Partition function of an Ising spin glass on a Möbius ladder of 8 rungs

Spins σ = ±1 on sites a to p have H = −ΣJσσ′ over 24 bonds.
J = 1: ab, ap, bc, dl, ef, fg, fn, hp, lm, mn, no
J = −1: ai, bj, cd, ck, de, em, gh, go, hi, ij, jk, kl, op
Bound ln Z at kT = 2.

Bounds are rounded outwards (lower ones down, upper ones up), and the gaps between them come from the printed numbers.

As a trial state, keep only the tree ai, ap, bc, cd, dl, ef, em, fg, gh, hi, ij, jk, lm, no, op. Correlations multiply along it, with t = tanh(1/2) = 0.4621, so the other bonds' J⟨σσ⟩ are: ab via ihgfemldc, −t¹⁰; bj via cdlmefghi, t¹⁰; ck via dlmefghij, −t¹⁰; de via lm, t³; fn via ghiapo, t⁷; go via hiap, −t⁵; hp via ia, t³; kl via jihgfem, t⁸; mn via efghiapo, −t⁹. Gibbs–Bogoliubov adds (2t³ − t⁵ + t⁷ + t⁸ − t⁹ − t¹⁰)/T to 16 ln 2 + 15 ln cosh(1/2), so ln Z ≥ 12.982. Retuning the tree's correlations gives 13.016, with lm moving most, to 0.59.

If a random tree contains each bond with probability ρ, then H is the mean of tree models with couplings J/ρ, and convexity bounds ln Z from above. With the two trees
ai, ap, bc, bj, cd, dl, ef, em, fn, gh, hp, kl, lm, no, op
ab, bj, cd, ck, de, dl, em, fg, go, hi, hp, ij, jk, mn, no
equally likely, ln Z ≤ 16 ln 2 + 9 ln cosh(1) + 6 ln cosh(1/2) ≤ 15.716. Over all 150,544 spanning trees, ρ is the effective resistance: 56/97 on ai, bj, ck, dl, em, fn, go, hp; about 0.65 on ab, ap, bc, cd, de, ef, fg, gh, hi, ij, jk, kl, lm, mn, no, op. The unrounded values give 15.460.

Any n sites can hold Σρ ≤ n − 1, and within that limit the best ρ evens out |J|/ρ. The densest part is the whole graph, with Σ|J| = 24 for 15 tree bonds. So ln Z ≤ 16 ln 2 + 15 ln cosh(4/5) ≤ 15.452, whatever the signs.

Splitting Z by the relative signs of some spins merges them into one, which feels the sum of their fields. Each line bounds one branch's ln Z with its own best ρ, after any constant ΣJσσ′/T among the merged spins.
a = j: field −2i − k + p; 15 ln 2 + ln cosh(1) + 12 ln cosh(19/24) + ln cosh(1/2) ≤ 14.374
a = −j: field 2b + k + p; 15 ln 2 + ln cosh(1) + 12 ln cosh(19/24) + ln cosh(1/2) ≤ 14.374
a = j = c: field b − d − 2i − 2k + p; 14 ln 2 + 2 ln cosh(1) + 10 ln cosh(17/20) + ln cosh(1/2) ≤ 13.9382
a = j = −c: field −b + d − 2i + p; 14 ln 2 + ln cosh(1) + 10 ln cosh(4/5) + 2 ln cosh(1/2) ≤ 13.2857
a = −j = c: field 3b − d + p; 14 ln 2 + ln cosh(3/2) + 10 ln cosh(3/4) + 2 ln cosh(1/2) ≤ 13.3824
a = −j = −c: field b + d + 2k + p; 14 ln 2 + ln cosh(1) + 10 ln cosh(4/5) + 2 ln cosh(1/2) ≤ 13.2857
a = j = c = l: field b − 2i − 3k + m + p; 13 ln 2 + ln cosh(3/2) + ln cosh(1) + 8 ln cosh(13/16) + 2 ln cosh(1/2) ≤ 12.9332
a = j = c = −l: field b − 2d − 2i − k − m + p; 13 ln 2 + 2 ln cosh(1) + 8 ln cosh(7/8) + 2 ln cosh(1/2) ≤ 12.8554
a = j = −c = l: field −b + 2d − 2i − k + m + p; 13 ln 2 + 2 ln cosh(1) + 8 ln cosh(7/8) + 2 ln cosh(1/2) ≤ 12.8554
a = j = −c = −l: field −b − 2i + k − m + p; 13 ln 2 + ln cosh(1) + 8 ln cosh(13/16) + 3 ln cosh(1/2) ≤ 12.1979
a = −j = c = l: field 3b − k + m + p; 13 ln 2 + ln cosh(3/2) + 8 ln cosh(3/4) + 3 ln cosh(1/2) ≤ 12.2929
a = −j = c = −l: field 3b − 2d + k − m + p; 13 ln 2 + ln cosh(3/2) + ln cosh(1) + 8 ln cosh(13/16) + 2 ln cosh(1/2) ≤ 12.9332
a = −j = −c = l: field b + 2d + k + m + p; 13 ln 2 + ln cosh(1) + 8 ln cosh(13/16) + 3 ln cosh(1/2) ≤ 12.1979
a = −j = −c = −l: field b + 3k − m + p; 13 ln 2 + ln cosh(3/2) + 8 ln cosh(3/4) + 3 ln cosh(1/2) ≤ 12.2929
The table sums Z over these branches and those of further splits, giving each its own retuned tree for the lower bound. The spins are picked greedily for the upper bound, in an untimed search. Gaps are relative to ln Z − 16 ln 2, which by enumeration is 2.698.
spins merged | ln Z ≥ | ln Z ≤ | gap | time
aj | 13.176 | 15.068 | 70% | 0.2 s
ajc | 13.287 | 14.900 | 60% | 0.3 s
ajcl | 13.378 | 14.702 | 49% | 0.5 s
ajcle | 13.464 | 14.627 | 43% | 0.8 s
ajclen | 13.614 | 14.382 | 28% | 1 s
ajcleno | 13.710 | 14.165 | 17% | 2 s
ajclenoh | 13.782 | 13.893 | 4.1% | 1 s

Of eight rings of 4 bonds, abji, bckj, cdlk, efnm, fgon and ghpo are frustrated. Enumeration gives the levels −16 (×18), −14 (×128), −12 (×496), −10 (×1408), … and ln Z = 13.788. Bethe's choice ρ = 1 gives 13.973, which the bounds already show to be too high. At other temperatures, without branching, ln Z is bounded as follows.
T | tree ≥ | exact | reweighted ≤
8 | 11.20 | 11.28 | 11.39
4 | 11.56 | 11.82 | 12.26
1 | 18.70 | 19.90 | 25.30
1/2 | 34.11 | 35.02 | 48.72